Adsorbed layer on the square lattice, with a hard core, V₆ and V₈

The infinite square lattice consists of the integer points (x, y), with metric R² = x² + y². Each site has an occupation n = 0 or 1, and H = Σ V nᵢnⱼ, counting each pair once, with couplings labelled by symmetry class. No two particles may form a pair of class 1, 2, 3, 4 or 5. The particles model adatoms on the hollow sites of an fcc(100) face, ignoring any lower symmetry of the substrate.

class | R² | example | pairs per site
1 | 1 | (0,0) to (1,0) | 2
2 | 2 | (0,0) to (1,1) | 2
3 | 4 | (0,0) to (2,0) | 2
4 | 5 | (0,0) to (2,1) | 4
5 | 8 | (0,0) to (2,2) | 2
6 | 9 | (0,0) to (3,0) | 2
8 | 13 | (0,0) to (3,2) | 4

Bound the least energy per site E₀ at each coverage θ from 0 to close packing, for (V₆, V₈) = (4, −1), (5, 3) and (12, −7).

With spatial averages θ = ⟨n⟩ and P = ⟨nᵢnⱼ⟩, the energy per site is E = 2V₆P₆ + 4V₈P₈. An inequality that holds in every state of a small cluster can be averaged over all the cluster's symmetry images. That makes it a linear constraint on these moments in any configuration, periodic or not. Below, a, b, c, … are the values on a cluster's sites, in order, and brackets give the classes of their pairs. Coexisting domains of two structures attain the chord between their points (θ, E). Kanamori's method proves a chord to be E₀ by writing E minus the chord as a sum of nonnegative terms.

For (4, −1), E = 8P₆ − 4P₈. A search of periodic cells suggests these structures, with moments (θ, P₆, P₈):
I: the empty lattice; (0, 0, 0); E = 0
II: particles only where 3x + 2y ≡ 0 mod 12 (12-site cell); (1/12, 0, 1/24); E = −1/6
III: particles only where 3x − y ≡ 0 mod 10 (10-site √10×√10 cell); (1/10, 0, 0); E = 0
IV: particles only where 3x − y ≡ 0 mod 9 (9-site cell); (1/9, 1/18, 1/36); E = 1/3

On the 5-site cluster a (0,0), b (1,0), c (2,0), d (3,1), e (0,3) [ab, ac, bc, bd, cd excluded; ae in class 6; ad, be in a further class 7, with R² = 10; ce, de in 8], L₁ = ⟨ad(1−e) + e(1−a)(1−b)(1−c)(1−d)⟩ = θ − P₆ − 2P₈ ≥ 0.
Chord I–II is exact, as E + 2θ = 2L₁ + 10P₆ ≥ 0.
On the 13-site cluster a (0,−1), b (1,−1), c (−1,0), d (0,0), e (1,0), f (2,0), g (−1,1), k (0,1), l (1,1), m (2,1), o (0,2), p (1,2), r (2,2), add these lines, whose means follow the arrows:
  2r − (a + b + c + d + e + f + g + k + l + m + o + p) → −10θ
  ao + bp + cf + gm → 4P₆
  −2(ar + cr) → −4P₈
  ap + bo + cm + fg − 2(br + gr) → 0, in class 7
Over 26 allowed states the least sum is −1, so L₂ = 1 − 10θ + 4P₆ − 4P₈ ≥ 0.
Chord II–III is exact, as E − (10θ − 1) = L₂ + 4P₆ ≥ 0.
On a (−1,0), b (0,0), c (1,0), d (2,0), e (−1,1), f (0,1), g (1,1), k (2,1), l (−1,2), m (0,2), o (1,2), p (2,2), add:
  −(a + b + c + d + f + g + l + m + o + p) → −10θ
  ad + lp − ek → P₆
  ap + dl → 2P₈
Over 22 allowed states the least sum is −1, so L₃ = 1 − 10θ + P₆ + 2P₈ ≥ 0.
Chord III–IV is exact, as E − (30θ − 3) = (5/3)L₂ + (4/3)L₃ ≥ 0.
Also 1/9 − θ = (1/9)L₁ + (1/9)L₃, so IV is close-packed.

So at chemical potential μ the ground state has θ = 1/12 for −2 < μ < 10 and θ = 1/10 for 10 < μ < 30. A linear program at fixed θ also bounds E₀, starting from the range that the one-site moment leaves each term alone (Fréchet's inequalities). The table gives its bound at the θ of II, III and IV as larger clusters are admitted, and the worst gap there, relative to |E| = 1/3 of IV.

θ | 1/12 | 1/10 | 1/9 | gap
each term alone (Fréchet) | −1/3 | −2/5 | −4/9 | 233%
plus L on ≤ 5 sites | −1/6 | −1/5 | −2/9 | 167%
plus L on ≤ 12 sites | −1/6 | −1/5 | −2/9 | 167%
plus L on ≤ 13 sites | −1/6 | 0 | 1/3 | 0

For (5, 3), E = 10P₆ + 12P₈. The candidates are:
I: θ = 0, E = 0
III: θ = 1/10, E = 0
IV: θ = 1/9, E = 8/9

Chord I–III is exact, as E = 10P₆ + 12P₈ ≥ 0.
Chord III–IV is exact, as E − (80θ − 8) = (2/3)L₂ + (22/3)L₃ ≥ 0.
So θ = 1/10 for 0 < μ < 80. At θ = 1/9 the linear program's bound, with Fréchet's inequalities always kept, drops from 8/9 to 2/3 without L₂ and 5/18 without L₃. No other single L matters there.

For (12, −7), E = 24P₆ − 28P₈. The candidates are:
I: θ = 0, E = 0
II: θ = 1/12, E = −7/6
IV: θ = 1/9, E = 5/9

Chord I–II is exact, as E + 14θ = 14L₁ + 38P₆ ≥ 0.
Chord II–IV is exact, as E − (62θ − 19/3) = (4/3)L₁ + (19/3)L₂ ≥ 0.
So θ = 1/12 for −14 < μ < 62. At θ = 1/12 the linear program's bound drops from −7/6 to −4/3 without L₁. No other single L matters there.

The searches whose results were kept took 0.2 s, with candidate clusters and inequalities already listed.